Quantum free energy of scalar vibrations on a three-dimensional net with coordination 7 at T = 1/10

The infinite net has sites A and B in each cell (r₁,r₂,r₃). The bonds are A–A(0,0,1), A–B, A–B(1,0,0), A–B(0,−1,0), A–B(0,0,−1), A–B(1,0,−1), B–B(0,0,1) and their translates, where a bare letter means cell 0. Each site has one displacement u, with mass 4 on A and 1 on B and a pinning energy (1/2)u². Bonds have energy ½κ(u − u′)², with κ = 1 on every bond. With ħ and Boltzmann's constant 1, bound W, the excess of the quantum over the classical free energy per mode.

Bounds are rounded outwards (lower ones down, upper ones up), and the gaps between them come from the printed numbers.

W is the mean of g = T ln(sinh y/y), y = 5√x, over the eigenvalues x = ω² of D, the matrix of force constants with each row divided by the mass of its site. As a sum of T ln(1 + x/ν²) over Matsubara frequencies ν, g(x) has derivatives of alternating sign. The absolute entries of D map the site weights (1, 5) to (35/4, 55), at most 11 times as much, so x ≤ 11, and pinning gives x ≥ 1/4.

Site A has two springs to mass 4 and five springs to mass 1, so Dᵢᵢ = 2 and (D²)ᵢᵢ = 2² + 2×1/16 + 5×1/4 = 43/8.
Site B has five springs to mass 4 and two springs to mass 1, so Dᵢᵢ = 8 and (D²)ᵢᵢ = 8² + 5×1/4 + 2×1 = 269/4.

For k = 0, 1, …, the moments mₖ = ⟨xᵏ⟩ begin 1, 5, 581/16, 1205/4, 671331/256, 374275/16, 434577697/2048, 998654655/512. The means of (11 − x)xᵏ begin 6, 299/16, 1571/16, 176989/256, 1396241/256, 92401503/2048. Those of (x − 1/4)xᵏ begin 19/4, 561/16, 18699/64, 652051/256, 23282269/1024, 422600897/2048, and with both factors 275/16, 5985/64, 170705/256, 5407975/1024.

A Gauss, Radau or Lobatto rule replaces the spectrum by a few weighted nodes with the same moments up to order K, fixing none, one or both ends of x's range as nodes. The others are the roots of a polynomial that is orthogonal under the weight which vanishes at those ends. The rule integrates a Hermite interpolant of g, whose remainder has one sign, so rules with a node at 1/4 give lower bounds and the others upper bounds.
K = 1: Lobatto gives (24/43) g(1/4) + (19/43) g(11) ≈ 0.049 + 0.578, so W ≥ 0.627.
   Gauss gives g(5), so W ≤ 0.808.
K = 2: Radau gives (181/542) g(1/4) + (361/542) g(561/76) ≈ 0.0295 + 0.6849, so W ≥ 0.714.
   Radau gives (576/757) g(299/96) + (181/757) g(11) ≈ 0.453 + 0.313, so W ≤ 0.766.
K = 3: Lobatto gives 0.25013 g(1/4) + 0.595615 g(1197/220) + 0.154253 g(11) ≈ 0.02211 + 0.50707 + 0.20179, so W ≥ 0.730.
   Gauss, from the roots of 2896x² − 30640x + 48039, gives 0.5430 g(1.914) + 0.4570 g(8.666) ≈ 0.2330 + 0.5181, so W ≤ 0.752.
K = 4: Radau, from the roots of 64896x² − 759532x + 1614801, gives 0.1215 g(1/4) + 0.4672 g(2.792) + 0.4113 g(8.912) ≈ 0.0107 + 0.2588 + 0.4742, so W ≥ 0.7437.
   Radau, from the roots of 196528x² − 1895056x + 2686211, gives 0.501928 g(1.72667) + 0.43627 g(7.9160) + 0.061801 g(11) ≈ 0.20049 + 0.46815 + 0.08085, so W ≤ 0.7495.
K = 5: Lobatto, from the roots of 3559568x² − 37241896x + 64530667, gives 0.06834 g(1/4) + 0.46775 g(2.1920) + 0.41963 g(8.2705) + 0.044276 g(11) ≈ 0.00604 + 0.22020 + 0.46245 + 0.05792, so W ≥ 0.7466.
   Gauss, from the roots of 5557664x³ − 95518448x² + 462254266x − 517003967, gives 0.46305 g(1.5958) + 0.24455 g(6.2221) + 0.2924 g(9.369) ≈ 0.17503 + 0.22634 + 0.34746, so W ≤ 0.7489.

Gaps are relative to the last row's midpoint, W ≈ 0.748, and some odd K are skipped.
K | W ≥ | W ≤ | gap/W
6 | 0.74786 | 0.74866 | 0.11%
7 | 0.74801 | 0.74842 | 0.055%
8 | 0.74816 | 0.74836 | 0.027%
10 | 0.748298 | 0.748330 | 0.0043%
12 | 0.7483101 | 0.7483197 | 0.0013%
14 | 0.7483153 | 0.7483173 | 0.00027%
16 | 0.74831629 | 0.74831686 | 7.6×10⁻⁵%
These rules and 16 exact moments took 0.1 s. The Wigner–Kirkwood series begins with about 2.0833 − 12.609 + 166.03 − 2710.0 ≈ −2554, with growing terms. At K = 8, knowing only x ≤ 22 gives W ≤ 0.74839, and having no ceiling W ≤ 0.74842, which multiply the gap by 1.2 and 1.3. A floor of 0 in place of 1/4 gives W ≥ 0.74805, which multiplies it by 1.6.

Doubling the mass of every A changes the moments to 1, 9/2, 2185/64, 18441/64, 10290275/4096, …, and K = 16 then gives 0.66520533 ≤ W′ ≤ 0.66520609. The reduced isotopic partition-function ratio r per A has ln r = 2(W − W′)/T, so 1.662204 ≤ ln r ≤ 1.662231, where Bigeleisen and Mayer's first-order formula gives 4.17.